Ground-state phase diagram of the hard-core lattice gas on the hexagonal lattice of chains

The infinite hexagonal lattice of chains consists of the integer points (x, y, z), with metric R² = 3x² + 3xy + 3y² + 2z². Each site has an occupation n = 0 or 1, and H = Σ V nᵢnⱼ − Σ μ nᵢ, counting each pair once, with couplings labelled by symmetry class. No two particles may form a pair of class 1 or 2.

class | R² | example | pairs per site
1 | 2 | (0,0,0) to (0,0,1) | 1
2 | 3 | (0,0,0) to (1,0,0) | 3
3 | 5 | (0,0,0) to (1,0,1) | 6
5 | 9 | (0,0,0) to (1,1,0) | 3

Bound the ground-state energy per site, E₀, for all real V₃, V₅ and μ.

With spatial averages θ = ⟨n⟩ and P = ⟨nᵢnⱼ⟩, the energy per site is E = −μθ + 6V₃P₃ + 3V₅P₅. An inequality that holds in every state of a small cluster can be averaged over all the cluster's symmetry images. That makes it a linear constraint on these moments in any configuration, periodic or not. Below, a, b, c, … are the values on a cluster's sites, in order, and brackets give the classes of their pairs.

On the pair a (0,0,0), b (1,1,0) [in class 5], L₁ = ⟨b(1−a)⟩ = θ − P₅ ≥ 0.
On the 6-site cluster a (0,0,0), b (1,0,0), c (0,1,0), d (1,1,0), e (1,0,1), f (0,1,1) [ab, ac, bc, bd, be, cd, cf, ef excluded; ae, af, bf, ce, de, df in class 3; ad in 5], the integer N = a+b+c+d−e−f has ⟨N⟩ = 2θ and ⟨N²⟩ = 6θ − 12P₃ + 2P₅, so N(N−1) ≥ 0 gives L₂ = 2θ − 6P₃ + P₅ ≥ 0.
On a (0,0,0), b (1,0,0), c (0,1,0), d (0,0,1), e (1,0,1), f (0,1,1) [ab, ac, ad, bc, be, cf, de, df, ef excluded; ae, af, bd, bf, cd, ce in 3], N = a+b+c+d+e+f has ⟨N⟩ = 6θ and ⟨N²⟩ = 6θ + 12P₃, so (N−1)(N−2) ≥ 0 gives L₃ = 1 − 6θ + 6P₃ ≥ 0.
On a (1,0,0), b (2,0,0), c (0,1,0), d (1,1,0), e (2,1,0), f (0,2,0), g (1,2,0), k (1,0,1), l (2,0,1), m (0,1,1), o (1,1,1), p (2,1,1), r (0,2,1), s (1,2,1), add these lines, whose means follow the arrows:
  −(a + b + c + e + f + g + k + l + m + p + r + s) − 2(d + o) → −16θ
  al + am + ao + bk + bo + bp + ck + co + cr + dk + dl + dm + dp + dr + ds + el + eo + es + fm + fo + fs + go + gp + gr → 24P₃
  ae + af + bc + bg + cg + ef + kp + kr + lm + ls + ms + pr → 12P₅
Over 235 allowed states the least sum is −2, so L₄ = 1 − 8θ + 12P₃ + 6P₅ ≥ 0.

These, with the obvious P₃ ≥ 0 and P₅ ≥ 0, enclose a polytope with 6 vertices. As E is linear, its least value at a vertex bounds E₀ from below.

vertex | k with Lₖ = 0 | θ | P₃ | P₅ | E
I | 1, 2 | 0 | 0 | 0 | 0
II | 1, 2, 3 | 1/3 | 1/6 | 1/3 | (3V₃ + 3V₅ − μ)/3
III | 2, 3, 4 | 1/4 | 1/12 | 0 | (2V₃ − μ)/4
IV | 1, 3 | 1/6 | 0 | 1/6 | (3V₅ − μ)/6
V | 3, 4 | 1/6 | 0 | 1/18 | (V₅ − μ)/6
VI | 4 | 1/8 | 0 | 0 | −μ/8

Periodic structures realize these:
I: the empty lattice.
II: particles only where x − y − z ≡ 0 mod 3 (3-site cell, space group R-3m).
III: particles only at (0,0,0), with periods (1,0,1), (1,0,−1), (−1,2,1) (4-site cell, space group Fmmm).
IV: particles only where 2x − 2y + 3z ≡ 0 mod 6 (6-site cell, space group P6/mmm).
V: particles only where x − y + 3z ≡ 0 mod 6 (6-site cell, space group Immm).
VI: particles only at (0,0,0), with periods (0,0,2), (2,0,0), (0,2,0) (8-site cell, space group P6/mmm).

As all 6 are realized, the bound is always exact. A realized vertex is a ground state wherever no adjacent vertex (in brackets) is lower:
I: 3V₃ + 3V₅ ≥ μ (II), 2V₃ ≥ μ (III), 3V₅ ≥ μ (IV), μ ≤ 0 (VI).
II: μ ≥ 3V₃ + 3V₅ (I), μ ≥ 6V₃ + 12V₅ (III), μ ≥ 6V₃ + 3V₅ (IV).
III: μ ≥ 2V₃ (I), 6V₃ + 12V₅ ≥ μ (II), 2V₅ + μ ≥ 6V₃ (V), μ ≥ 4V₃ (VI).
IV: μ ≥ 3V₅ (I), 6V₃ + 3V₅ ≥ μ (II), V₅ ≤ 0 (V).
V: 6V₃ ≥ 2V₅ + μ (III), V₅ ≥ 0 (IV), μ ≥ 4V₅ (VI).
VI: μ ≥ 0 (I), 4V₃ ≥ μ (III), 4V₅ ≥ μ (V).

The last table starts from the box in which each moment has its own range, and admits the Lₖ by cluster size. It counts the region's vertices and those that a structure realizes. The searches whose results were kept took 0.2 s, with candidate clusters and inequalities already listed.

inequalities | vertices | realized | relative volume
none | 8 | 1 | 662
up to 2 sites | 6 | 1 | 331
up to 6 sites | 5 | 4 | 1.02
up to 14 sites | 6 | 6 | 1.00